Using the spin of an open shell in a 2-RDM bound: 7 electrons in 6 orbitals of the methylthiyl radical with its C–H5 bond stretched to 1.85 Å

The methylthiyl radical (CH₃S, SMILES C[S]), with its C–H5 bond stretched from 1.09 to 1.85 Å. Bond lengths in Å: C–S 1.79. We keep 7 electrons in 6 atom-centred combinations of ROHF/cc-pVDZ orbitals of the doublet, and freeze the other 18. They are 1 = s(S), 2 = sp(C→S), 3 = sp(S→C), 4 = sp(C→H5), 5 = s(H5), 6 = p(S).

H = Σ h_pq E_pq + ½ Σ (pq|rs)(E_pq E_rs − δ_qr E_ps), where E_pq = a_p†a_q + b_p†b_q, and a and b annihilate up and down electrons. Our bounds are for this finite model, defined by these rounded integrals, with h_pq = h_qp, (pq|rs) = (qp|rs) = (rs|pq) and all others zero. Repulsion integrals under 3 were replaced by their mean field. All energies are in millihartree.
h11 = −2840, h22 = −2648, h33 = −2723, h44 = −2327, h55 = −1769, h66 = −2458, h12 = −68, h13 = −283, h14 = 31, h15 = −5, h23 = −395, h24 = −103, h25 = −18, h34 = 23, h45 = −89
(11|11) = 557, (11|22) = 280, (11|33) = 464, (11|44) = 232, (11|55) = 164, (11|66) = 468, (22|22) = 761, (22|33) = 420, (22|44) = 571, (22|55) = 265, (22|66) = 310, (33|33) = 589, (33|44) = 313, (33|55) = 197, (33|66) = 454, (44|44) = 642, (44|55) = 329, (44|66) = 256, (55|55) = 648, (55|66) = 176, (66|66) = 470
(12|12) = 6, (13|13) = 62, (14|14) = 4, (16|16) = 95, (23|23) = 17, (24|24) = 51, (34|34) = 3, (36|36) = 39, (45|45) = 9
(11|12) = 18, (11|13) = −30, (11|23) = −6, (11|24) = 4, (11|25) = 3, (11|34) = −11, (11|35) = −5, (11|45) = −7, (22|12) = −39, (22|13) = 58, (22|23) = 27, (22|24) = 15, (22|45) = −24, (33|13) = 61, (33|14) = −4, (33|23) = 35, (33|24) = 6, (33|25) = 3, (33|34) = −14, (33|35) = −6, (33|45) = −9, (44|12) = −29, (44|13) = 38, (44|24) = 24, (44|34) = 11, (44|45) = −13, (55|12) = −9, (55|13) = 18, (55|14) = −3, (55|15) = −5, (55|23) = 4, (55|24) = 17, (55|34) = 8, (55|35) = 5, (66|12) = 4, (66|13) = 23, (66|14) = −3, (66|23) = 8, (66|24) = 4, (66|25) = 3, (66|34) = −10, (66|35) = −5, (66|45) = −6
(12|13) = −13, (13|23) = 17, (14|24) = −5, (16|36) = 27, (24|25) = −4

How cheaply can we narrow the window on the energy E of the lowest doublet, and how much comes from its spin alone? The variational 2-RDM (two-electron reduced density matrix) lower bound, or bootstrap, is a semidefinite program. Its unknowns are the one- and two-body moments (expectation values), and it minimizes ⟨H⟩ under conditions that the true state meets. The moments that it finds, the minimizer, need not be those of any state. They can be taken real, and averaged over spin rotations and the changes of orbitals' signs that leave H unchanged. For an open shell, averaging over rotations makes the program smaller but the bound weaker. We start with the sum rules ⟨N⟩ = 7, ⟨E_pq N⟩ = 7⟨E_pq⟩ and ⟨S²⟩ = ¾, and with ⟨O†O⟩ ≥ 0 for every O that removes two electrons (the P condition), adds two (Q) or moves one (G). Our plan from the start is to take the state with Sz = S in place of the average over rotations. In the first step we compare that with some cheap conditions, and then we set a target for the gap. At each later step we try further conditions, going on to larger ones, up to a limit, if none gains much. We shortlist them by their results, and from that list keep the cheapest that meets the target, or else the cheapest that gains at least nine tenths as much as the best.

For orbital 1, say, α1 = a1†a1, β1 = b1†b1, α1′ = 1 − α1, n1 = E11, q1 = n1 − 1, and S1 is its spin. A configuration lists the number of electrons in each orbital. The upper bound comes from a trial state, here the lowest doublet eigenvector, at −11500.756. Its main configurations, with their weights rounded down, are 211111 43.1%, 220111 14.6%, 202111 14.5%, 211021 8.4%, 211201 7.1%, 220021 3.9%. Numbers are computed in floating point unless they are called proved. Proved bounds are rounded outwards. Unproved energies and gains can be off by 1 in their last digit, as we round them so that they add up. Working uses the printed numbers, an expectation value given without working uses the unrounded moments, and a 0 may be a small number rounded.

Step 1. P, Q and G give −11504.393, which leaves a gap of 3.637. We show a few of the moments, rounded, in units of 10⁻⁴. We mostly pick ones that differ a lot from the trial state's, or that a test below depends on.
moment | meaning | trial state | minimizer
S2·S3 | spin correlation of sp(C→S) and sp(S→C) | −4395 | −4450
S2·S6 | spin correlation of sp(C→S) and p(S) | −249 | −450
S3·S6 | spin correlation of sp(S→C) and p(S) | 238 | 488
S4·S6 | spin correlation of sp(C→H5) and p(S) | −31 | 32
S5·S6 | spin correlation of s(H5) and p(S) | 25 | −71
E31² | a pair from s(S) to sp(S→C) | −255 | −358
E42² | a pair from sp(C→S) to sp(C→H5) | −36 | −128
Against the trial state, the minimizer changes the terms of H that move no electrons by −4.18. Among the others, it saves most on moving a pair from s(S) to sp(S→C) (−0.64), then a pair from sp(C→S) to sp(C→H5) (−0.47), then an electron from s(S) to sp(S→C) (−0.39).

To find the numbered tests, we scan thousands of simple inequalities and equations at the minimizer, and pick a few that it breaks, favouring short ones with a large estimated gain.

Erdahl's T1 condition is ⟨O†O + OO†⟩ ≥ 0 for any sum O of products of three annihilators. The three-body terms cancel.
(1) This tests the spins and occupations of sp(C→S), sp(S→C) and p(S) with the T1 operators u = a2a3b6 and v = a2b3a6, writing (u,v) for ⟨u†v + vu†⟩.
(u,u) = ⟨α2α3β6 + α2′α3′β6′⟩ = ⟨¼ + ¼ q2q3 + ¼ q2q6 + ¼ q3q6 + ⅓ S2·S3 − ⅓ S2·S6 − ⅓ S3·S6⟩ = 2500 + ¼(−3994) + ¼(−4) + ¼(7) + ⅓(−4450) − ⅓(−450) − ⅓(488) = 6.25
(v,v) = ⟨α2β3α6 + α2′β3′α6′⟩ = ⟨¼ + ¼ q2q3 + ¼ q2q6 + ¼ q3q6 − ⅓ S2·S3 + ⅓ S2·S6 − ⅓ S3·S6⟩ = 2500 + ¼(−3994) + ¼(−4) + ¼(7) − ⅓(−4450) + ⅓(−450) − ⅓(488) ≈ 2673
(u,v) = ⟨−a3†b6†b3a6⟩ = ⟨⅔ S3·S6⟩ = ⅔(488) ≈ 325
For O = 8u − v, (O,O) = 64(6.25) + 2673 − 16(325) = −2127, which is impossible. The trial state gives 2216.

T2 is like T1, but for products of a creator followed by two annihilators. T2′ extends T2 by letting each of its two squares add its own single annihilators, on any of the same orbitals, to O. Braces limit O to some orbitals. Three sets in braces give the orbitals for each of O's three factors.
A condition's cost is its number of Lagrange multipliers: one for an equation or inequality, and r(r + 1)/2 for each spin block with r rows, which makes 2034 for P, Q and G. Its least eigenvalue is that of its matrix at the current minimizer, in the moments' units, with a row for each distinct product of operators. Its gain is the rise in the bound when we add it and solve again.
Instead of averaging over rotations, we can take the member |ψ⟩ of the multiplet with Sz = S. Its up and down moments are then separate unknowns, the sum rules say that N↑ − 4, N↓ − 3 and S₊ = Σ a_p†b_p annihilate it, and each block has one change in Sz instead of one spin.
To search for good orbitals for a type of condition, we estimate the gains of many choices, solve with up to three of the most promising, and list the best. Other candidates may just take the orbitals of a numbered test. In all we solve with 13 conditions, and list 6.
condition | cost | least eigenvalue | gain
(1) for every choice of orbitals | 120 | – | 0.160
T1 on {1,2,3,6} | 220 | −67 | 0.334
T2′ on {2,3,5}†{6}{2,3,4} | 451 | −84 | 0.572
T1 on {3,4}{2,4,5}{2,3,5,6} | 480 | −61 | 1.072
T2 on {2,4,5,6}†{2,3}{2,3,4} | 606 | −62 | 0.769
P, Q and G for Sz = S | 5772 | – | 1.535
Taking Sz = S gains most in this table, but we put a low cap on the others' cost. Adding all of T1 instead would gain 2.426 at a cost of 2695. As planned, we take Sz = S from now on, and the gap falls to 2.102. We set a target of 0.2.

Step 2. The unit is now 10⁻⁵.
moment | meaning | trial state | minimizer
α2 − β2 | spin density of sp(C→S) | −3111 | −3448
α4 − β4 | spin density of sp(C→H5) | −399 | 149
S2·S3 | spin correlation of sp(C→S) and sp(S→C) | −43954 | −44302
S2·S4 | spin correlation of sp(C→S) and sp(C→H5) | 1739 | 2574
E31 | an electron from s(S) to sp(S→C) | 935 | 1072

The negative eigenvalues of the whole T1 matrix, over spin orbitals, add up to −5201 in those units, with most weight on products of the orbitals 234 (11%), 245 (8%), 345 (7%) and 235 (6%). Those of T2 add up to −27459, led by 5†23 (3%), 2†45 (3%), 2†23 (3%) and 5†34 (3%).

(2) In a doublet, the spins of sp(C→S) and sp(S→C) are correlated equally along every axis, since 3 S2z S3z − S2·S3 has spin 2, which can't couple ½ to ½.
⟨3 S2z S3z − S2·S3⟩ = ⟨½ α2α3 − ½ β2α3 − ½ α2β3 + a2†b3†b2a3 + ½ β2β3⟩ = ½(387) − ½(31640) − ½(28097) + 29522 + ½(228) = −39, which is impossible.

(3) This tests the amplitude for moving an electron from s(S) to sp(S→C) with the T2 operators u = a6†b2b3, v = a6†b1b2 and w = a6†b4b5.
(u,u) = ⟨β2β3α6′ + β2′β3′α6⟩ = ⟨α6 + β2β3 − β2α6 − β3α6⟩ = 99809 + 228 − 52325 − 47655 = 57
(v,v) = ⟨β1β2α6′ + β1′β2′α6⟩ = ⟨β2 − β1′β2 + β1′α6 − β2α6⟩ = 52378 − 248 + 351 − 52325 = 156
(w,w) = ⟨β4β5α6′ + β4′β5′α6⟩ = ⟨α6 + β4β5 − β4α6 − β5α6⟩ = 99809 + 191 − 48693 − 51200 = 107
(u,v) = ⟨−b3†b1β2 + b3†b1α6⟩ = −(−99) + 6 = 105
(u,w) = ⟨b4†b5†b3b2⟩ = −96
(v,w) = ⟨b4†b5†b2b1⟩ = −14
For O = 2u − v + w, (O,O) = 4(57) + 156 + 107 − 4(105) + 4(−96) − 2(−14) = −285, which is impossible. The trial state gives 164. Mixing in 285/449 ≈ 63% of the trial state would repair it, so alone it can close at most that much of the gap.

We can ask that a few orbitals have a positive reduced density matrix, with only the electron numbers and spins that the other orbitals can complete. Its higher moments are new unknowns, shared with any other condition on those orbitals. Spin-resolved P, Q and G count only the part of O|ψ⟩ whose spin equals its Sz = M ≥ 0. With O′ = [S₊, O] and O″ = [S₊, O′], its squared norm is ⟨O†O⟩ − ⟨O′†O′⟩/(2M + 2) + ⟨O″†O″⟩/(2(2M + 2)(2M + 3)). The quadrupole sum rules say that all two-body operators of spin 2 have zero expectation in a doublet.
We solve with 20 conditions, and list 12. From a long list like this one we also drop some at random, but never the best of all.
condition | cost | least eigenvalue | gain
(3) alone | 1 | – | 0.010
T2 on {1,2} | 116 | 133 | 0.000
quadrupole sum rules | 120 | – | 0.134
T1 on {4}{3,5}{2,3,5} | 144 | −216 | 0.215
density matrix of {2,3,4} | 218 | – | 0.608
T2 on {6}†{2,4}{1,3,5} | 384 | −65 | 0.036
T2 on {1,2,3,4,5}†{5}{4,5} | 450 | −231 | 0.214
T1 on {2,3,4,5} | 620 | −330 | 0.739
spin-resolved Q | 786 | −72 | 0.040
spin-resolved P | 786 | −22 | 0.006
T2 on {2,3,4}†{4,5}{3,4,5} | 1212 | −289 | 0.427
spin-resolved G | 3294 | −166 | 0.231
We keep T1 on {2,3,4,5}, and the gap falls to 1.363.

Step 3. The unit is now 10⁻⁴.
moment | meaning | trial state | minimizer
α2 − β2 | spin density of sp(C→S) | −311 | −343
α4 − β4 | spin density of sp(C→H5) | −40 | 7
S3·S5 | spin correlation of sp(S→C) and s(H5) | 157 | 205
S5·S6 | spin correlation of s(H5) and p(S) | 25 | −12
E31 | an electron from s(S) to sp(S→C) | 93 | 102

The negative eigenvalues of T1 add up to −255, led by 123 (6%), 223 (6%), 235 (5%) and 234 (5%). Those of T2 add up to −1436, led by 3†23 (4%), 2†23 (3%), 5†23 (3%) and 5†45 (2%).

We solve with 19 conditions, and list 12.
condition | cost | least eigenvalue | gain
T2 on {1,2} | 116 | 14 | 0.000
quadrupole sum rules | 120 | – | 0.115
T2′ on {1,2} | 216 | 4.5 | 0.000
density matrix of {2,3,4} | 218 | – | 0.259
T1 on {4,5}{1,4,5}{2,4,5} | 362 | −5.4 | 0.074
T1 on {1,2,3,4} | 620 | −7.9 | 0.171
spin-resolved Q | 786 | −7.0 | 0.047
spin-resolved P | 786 | −2.1 | 0.006
T2 on {1,2,3}†{4,5}{2,4,5} | 1212 | −5.9 | 0.108
T1 on {3,4,5}{1,2,3,5}{1,2,4,5} | 2462 | −18 | 0.733
T1 on {1,2,3,4,5} | 2660 | −19 | 0.792
spin-resolved G | 3294 | −11 | 0.170
We keep T1 on {3,4,5}{1,2,3,5}{1,2,4,5}, and the gap falls to 0.630.

Step 4. The unit is now 10⁻⁵.
moment | meaning | trial state | minimizer
α4 − β4 | spin density of sp(C→H5) | −399 | 24
α5 − β5 | spin density of s(H5) | 334 | 73
S4·S6 | spin correlation of sp(C→H5) and p(S) | −310 | −69
S5·S6 | spin correlation of s(H5) and p(S) | 255 | −106
E31² | a pair from s(S) to sp(S→C) | −2546 | −2986
Against the trial state, the minimizer changes the terms of H that move no electrons by −0.71. Among the others, it saves most on moving a pair from s(S) to sp(S→C) (−0.27), then an electron from s(S) to sp(S→C) (−0.20), then two electrons from s(S) to sp(C→S) and sp(S→C) (−0.13).

The negative eigenvalues of T1 add up to −448, led by 236 (11%), 136 (9%), 223 (7%) and 566 (6%). Those of T2 add up to −4404, led by 3†23 (5%), 2†23 (4%), 1†23 (2%) and 5†45 (2%).

(4) In a doublet, the spins of s(S) and p(S) are correlated equally along every axis, since S1·S6 − 3 S1z S6z has spin 2, which can't couple ½ to ½.
⟨S1·S6 − 3 S1z S6z⟩ = ⟨½ α1′α6 − ½ β1′α6 − ½ α1′β6 − a1†b6†b1a6 + ½ β1′β6⟩ = ½(260) − ½(328) − ½(54) − (−6) + ½(74) = −18, which is impossible.

We solve with 19 conditions, and list 12.
condition | cost | least eigenvalue | gain
quadrupole sum rules | 120 | – | 0.051
T2′ on {1,2} | 216 | 38 | 0.000
spin-resolved P | 786 | −0.93 | 0.001
spin-resolved Q | 786 | −12 | 0.023
T1 on {6}{1,2,3,4}{1,2,4,5} | 1232 | −56 | 0.048
T2′ on {2,4,5} | 1896 | −19 | 0.004
T2 on {2,3}†{2,3,4,5}{2,3,4,5} | 2136 | −14 | 0.002
T1 on {1,2,3,4,5} | 2660 | −34 | 0.059
spin-resolved G | 3294 | −62 | 0.074
T2′ on {2,3,5}†{4,5}{1,2,3,4,5} | 6782 | −78 | 0.145
all of T1 | 8610 | −66 | 0.110
T2 on {1,2,3,4,5}†{2,3,4,5}{2,3,4,5} | 13140 | −67 | 0.193
The last addition has cut the gain of T1 on {1,2,3,4,5} from 0.792 to 0.059. We keep T2 on {1,2,3,4,5}†{2,3,4,5}{2,3,4,5}, and the gap falls to 0.437.

Step 5. The unit is now 10⁻⁴.
moment | meaning | trial state | minimizer
α2 − β2 | spin density of sp(C→S) | −311 | −331
α3 − β3 | spin density of sp(S→C) | 338 | 360
S5·S6 | spin correlation of s(H5) and p(S) | 25 | 8
E31 | an electron from s(S) to sp(S→C) | 93 | 97
E54q6 | an electron from sp(C→H5) to s(H5), times excess electrons in p(S) | 0 | 7

The negative eigenvalues of T1 add up to −28, led by 136 (14%), 466 (10%), 166 (8%) and 223 (7%). Those of T2 add up to −231, led by 2†23 (5%), 3†23 (5%), 2†16 (4%) and 1†23 (4%).

(5) This tests the amplitude for moving an electron from sp(C→H5) to s(H5) with the T2 operators u = a5†a6b6 and v = a4†a6b6.
(u,u) = ⟨α5′α6β6 + α5α6′β6′⟩ = ⟨α5 − α5α6 − α5β6 + α6β6⟩ = 5130 − 5121 − 16 + 7 = 0
(v,v) = ⟨α4′α6β6 + α4α6′β6′⟩ = ⟨α4 − α4α6 − α4β6 + α6β6⟩ = 4875 − 4863 − 13 + 7 = 6
(u,v) = ⟨a5†a4 − a5†a4α6 − a5†a4β6⟩ = 4396 − 4395 − 6 = −5
For O = 2u + v, (O,O) = 4(0) + 6 + 4(−5) = −14, which is impossible. The trial state gives 0.

condition | cost | least eigenvalue | gain
(5) alone | 1 | – | 0.002
quadrupole sum rules | 120 | – | 0.039
density matrix of {4,5,6} | 218 | – | 0.003
spin-resolved P | 786 | −0.32 | 0.002
spin-resolved Q | 786 | −1.3 | 0.011
density matrices of {2,4,6}, {2,5,6}, {3,5,6} and {4,5,6} | 872 | – | 0.003
spin-resolved G | 3294 | −3.6 | 0.051
T2′ on {2,3,5}†{4,5}{1,2,3,4,5} | 6782 | −1.2 | 0.009
all of T1 | 8610 | −3.8 | 0.054
T2′ on {1,2,3,4} | 9912 | −4.7 | 0.121
T2 on {1,2,3,4,5} | 33350 | −6.9 | 0.330
We keep T2 on {1,2,3,4,5}, and the gap falls to 0.107.

That meets the target. All three spin-resolved conditions and the quadrupole sum rules, in place of our additions, would leave 1.795. Leaving out each addition in turn would lose 0.000, 0.005, 0.000 and 0.330. So T2 on {1,2,3,4,5}†{2,3,4,5}{2,3,4,5}, the costliest that the target can spare, could now be dropped, which would save 13140 and leave a gap of 0.107. For comparison, P, Q and G for Sz = S would leave 0.520 with all of T1 at a cost of 8610, or 0.023 with all of T2′ at a cost of 109632.

For the conditions that we kept, the Lagrange multipliers write H as a constant plus terms with nonnegative expectation values (a sum-of-squares certificate, too long to print). Rounding them and the trial state, checking in exact arithmetic and rounding the result outwards proves −11500.864 ≤ E ≤ −11500.756.
Evaluating the certificate in the trial state shows where the remaining gap is, rounded so as to add up: 0.008 in Q, 0.036 in G, 0.004 in T1 on {3,4,5}{1,2,3,5}{1,2,4,5} and 0.059 in T2 on {1,2,3,4,5}. The other conditions have under 0.001 each.